Frustrating spins 1 on an 8-site fragment of the face-centred cubic lattice

All 8 sites have spin s = 1. H = Σ J Sᵢ·Sⱼ over 13 bonds:
J = 1 on 1–3, 2–3, 3–4, 3–5, 4–6, 4–8, 5–6, 5–8, 7–8
J = x on 1–2, 4–5, 4–7, 6–8
As x rises from 0, bound the first point x* at which the ground state's total spin changes.

Bounds are rounded outwards (lower ones down, upper ones up), and the intercepts and slopes of the states' lines are rounded up. Percentages come from the printed bounds.

Write H = A + xB. For x ≤ 0, Lieb–Mattis applies to the sublattices {1,2,4,5,7} and {3,6,8}, of spins 5×1 = 5 and 3×1 = 3, so S = 2. Let E be the lowest energy with S = 2, and F that of the other 8 sectors. Certified diagonalization (<0.1 s) gives, at x = 0:
S | multiplets | energy ≥ | slope ⟨B⟩ ≤
0 | 91 | −9.996 | 3.123
1 | 232 | −10.903 | 3.322
2 | 280 | −11.514 | 3.835
3 | 238 | −10.232 | 3.684
4 | 154 | −8.217 | 3.618
5 | 76 | −5.341 | 3.657
The 3 sectors left out have energy ≥ −1.545.

Split B into solvable pieces, with S(…) summing spins:
  S₄·S(5,7) ≥ −1×(2 + 1) = −3
  S₁·S₂ ≥ −1×(1 + 1) = −2
  S₆·S₈ ≥ −1×(1 + 1) = −2
So B ≥ −3 − 2 − 2 = −7. By Weyl, F ≥ −10.903 − 7x while E's state at x = 0 gives E ≤ −11.513 + 3.835x, so x* ≥ 0.61/10.835 ≥ 0.0562.

E and F are concave, so they lie above their chords and below their states' lines ⟨A⟩ + x⟨B⟩. The spin holds while one of E's lines is under F's chords, and has changed once one of F's lines is under E's chords. A coarse scan first finds the spin changed at x = 0.5, so start there.
x = 0.5: E ≥ −9.666 with line −11.382 + 3.435x, and F ≥ −9.715 (S = 1) with line −10.383 + 1.337x.
  −11.382 + 3.435x minus F's chord is −0.479 at 0 and 0.0505 at 0.5, so x* ≥ 0.5×0.479/0.5295 ≥ 0.452.
  −10.383 + 1.337x minus E's chord is 1.131 at 0 and −0.0485 at 0.5, so x* ≤ 0.5×1.131/1.1795 ≤ 0.480.
x = 0.47: E ≥ −9.7691 with line −11.4091 + 3.4895x, and F ≥ −9.7561 (S = 1) with line −10.4152 + 1.4027x.
  [0, 0.47] is safe: at worst, at 0.47, −9.769 < −9.757.
  −11.4091 + 3.4895x minus F's chord is −0.012935 at 0.47 and 0.05065 at 0.5, so x* ≥ 0.47 + 0.03×0.012935/0.063585 ≥ 0.4761.
  −10.4152 + 1.4027x minus E's chord is 0.013169 at 0.47 and −0.04785 at 0.5, so x* ≤ 0.47 + 0.03×0.013169/0.061019 ≤ 0.4765.

So 0.4761 ≤ x* ≤ 0.4765. The width is 0.084% of the lower end, and Weyl's bound reached 12% of that end. To first order in x, S = 1 would cross at (−10.903 + 11.514)/(3.835 − 3.322) ≈ 1.19. Classical spins start to cant near 0.500. Further diagonalization finds a ground state with S = 1 at x = 0.478 and 0.5; S = 0 at x = 1; S = 1 at x = 1.5 and 2; S = 0 at x = 3, 5 and 10.